Exactly solvable pieces for the spin-1 Heisenberg model on a modulated face-centred cubic lattice, J = (1, 3/4, −1/4)

Spins 1 sit on an infinite face-centred cubic lattice with a periodic pattern of couplings. Its 3D cell has two sites (A1, A2), and A2(0,1,0) is A2 shifted by (0,1,0) cells. Each cell's twelve bonds form three symmetry classes:
class 1, J₁ = 1: A1–A2, A1–A2(0,1,0), A1–A2(−1,1,0) (making sheets)
class 2, J₂ = 3/4: A1–A2(0,0,1), A1–A2(1,0,1), A1–A2(0,1,1) (making sheets)
class 3, J₃ = −1/4: A1–A1(1,0,0), A1–A1(0,1,0), A1–A1(1,−1,0), A2–A2(1,0,0), A2–A2(0,1,0), A2–A2(1,−1,0) (making sheets)
H = Σ J Sᵢ·Sⱼ counts each bond once, with ħ = 1. Bound the ground-state energy per site, e.

Decimal bounds are rounded outwards (lower ones down, upper ones up). Gaps and percentages come from the printed numbers.

Let cₖ be the mean of ⟨S·S⟩ over class k. The classes have 3/2, 3/2 and 3 bonds per site, so e = (3/2)c₁ + (9/8)c₂ − (3/4)c₃. An operator inequality on a small piece, averaged over its symmetry copies, constrains c₁, c₂ and c₃ in any state. Minimizing e under such constraints gives a lower bound. A piece's sites are numbered as listed, and a sum of spins shares its letter with its quantum number.

Single bonds allow −2 ≤ c₁, c₂, c₃ ≤ 1, so e ≥ −6, with the optimum c = (−2, −2, 1).

Stars.
(a) On the four-arm star {A1, A2, A2(0,1,0), A2(0,0,1), A2(−1,1,0)}, K = S₂+S₃+S₄+S₅ and T = S₁+K give S₁·K = (1/2)T(T+1) − (1/2)K(K+1) − 1, with minimum −5 at (K, T) = (4, 3) (next −4 at (3, 2), then −3 at (2, 1)). Its bonds 1–2, 1–3, 1–5 (class 1) and 1–4 (class 2) give 3c₁ + c₂ ≥ −5, which the last optimum's −8 violates.
(b) On the six-arm star {A1, A2, A2(0,1,0), A2(0,0,1), A2(−1,1,0), A2(1,0,1), A2(0,1,1)}, K = S₂+…+S₇ and T = S₁+K give S₁·K = (1/2)T(T+1) − (1/2)K(K+1) − 1, with minimum −7 at (K, T) = (6, 5) (next −6 at (5, 4), then −5 at (4, 3)). Its bonds 1–2, 1–3, 1–5 (class 1) and 1–4, 1–6, 1–7 (class 2) give 3c₁ + 3c₂ ≥ −7, which the last optimum's −12 violates.
By c₃ ≤ 1, (a) and (b), e = (3/4)(−c₃) + (3/16)(3c₁ + c₂) + (5/16)(3c₁ + 3c₂) ≥ −3/4 − 15/16 − 35/16 = −31/8, now at c = (−4/3, −1, 1).

Simplices gain nothing, as c = (−4/3, −1, 1) still satisfies all 5 inequalities kept for these pieces, which aren't listed here.

Complete multipartite pieces.
(c) On the square {A1, A1(1,0,0), A2(0,1,0), A2(1,0,1)} (opposite corners first), K = S₁+S₂, L = S₃+S₄ and T = K+L give K·L = (1/2)T(T+1) − (1/2)L(L+1) − (1/2)K(K+1), with minimum −6 at (K, L, T) = (2, 2, 0) (next −5 at (2, 2, 1)). Its bonds 1–3, 2–3 (class 1) and 1–4, 2–4 (class 2) give 2c₁ + 2c₂ ≥ −6, which the last optimum's −14/3 satisfies.
They gain nothing, as c = (−4/3, −1, 1) still satisfies all 8 inequalities kept for these pieces. The others aren't listed here.

Pieces with weighted inner bonds gain nothing, as c = (−4/3, −1, 1) still satisfies all 310 inequalities kept for these pieces, which aren't listed here.

Trial states give upper bounds.
Put A2 down and A1 up in every cell. Then 3 of 3, 3 of 3 and 0 of 6 bonds are antiparallel, so c = (−1, −1, 1) and e ≤ −27/8 = −3.375.
On each antiparallel bond, with i up and j down, now apply exp(−2iθ SˣᵢSʸⱼ), and write s = sin θ, u = cos θ. These gates commute, and a partner of spin S shortens a site's mean spin by u^(2S). Summing 2S over a site's partners gives m = 12. With g = uᵐ⁻¹, a gated bond's ⟨S·S⟩ is multiplied by gᵢgⱼ + s(gᵢ + gⱼ), and any other's by u^(2S) for each partner that its ends don't share:
  c₁ = −u²² − 2su¹¹
  c₂ = −u²² − 2su¹¹
  c₃ = u¹⁶
At s = 0.07, c ≈ (−1.08367, −1.08367, 0.96147) and e ≤ −3.5657.

Each row keeps the pieces above it, except in the last column. Gaps run from the exact fractions above to the −3.5657 of the gated state, relative to its magnitude.
pieces added | inequalities kept for these pieces (the strongest for each left side) | e ≥ | gap | e ≥ from these and single bonds
single bonds | 6 | −6.0000 | 68% | −6.0000
stars | 22 | −3.8750 | 8.7% | −3.8750
simplices | 5 | −3.8750 | 8.7% | −6.0000
complete multipartite pieces | 8 | −3.8750 | 8.7% | −4.8750
pieces with weighted inner bonds | 310 | −3.8750 | 8.7% | −3.8750
The last column also rests on:
  6c₁ + 2c₂ + c₃ ≥ −9, from weights 2 (1–2, 1–3, 1–4, 1–5) and 1 (4–5) on the 5-site piece {A1, A2(0,1,0), A2(0,0,1), A2, A2(−1,1,0)}
  6c₁ + 6c₂ + 2c₃ ≥ −12, from weights 2 (1–2, 1–3, 1–4, 1–5, 1–6, 1–7) and 1 (4–5, 6–7) on the 7-site piece {A1, A2(0,1,0), A2(1,0,1), A2, A2(−1,1,0), A2(0,0,1), A2(0,1,1)}
  for complete multipartite pieces, e = (3/8)c₁ + (3/4)(−c₃) + (9/16)(2c₁ + 2c₂) ≥ −3/4 − 3/4 − 27/8 = −39/8
  for pieces with weighted inner bonds, e = (37/32)(−c₃) + (3/32)(6c₁ + 2c₂ + c₃) + (5/32)(6c₁ + 6c₂ + 2c₃) ≥ −37/32 − 27/32 − 15/8 = −31/8
Of the inequalities kept in all rows together, 340 aren't printed above, as no bound in the table needs them.

So −3.8750 ≤ e ≤ −3.5657. The gated state leaves slack 0.0385 in c₃ ≤ 1, 0.6653 in (a) and 0.4980 in (b). Multiplied by 3/4, 3/16 and 5/16, that is 9%, 40% and 50% of the gap of 0.3093 (99% in all, owing to rounding). With e ≤ −3.5657, single bonds and the lettered inequalities force −1.499 ≤ c₁ ≤ −0.508; −1.825 ≤ c₂ ≤ −0.505; c₃ ≥ 0.587.

Varying J₂ alone also uses:
  3c₁ ≥ −4, from equal weights on the three-arm star {A1, A2, A2(0,1,0), A2(−1,1,0)}
  c₁ + 3c₂ ≥ −5, from equal weights on the four-arm star {A1, A2, A2(0,0,1), A2(1,0,1), A2(0,1,1)}
The bound is then a broken line:
J₂ | optimal c | e ≥
0 to 1 | (−4/3, −1, 1) | −11/4 − (3/2)J₂
1 to 2 | (−1, −4/3, 1) | −9/4 − 2J₂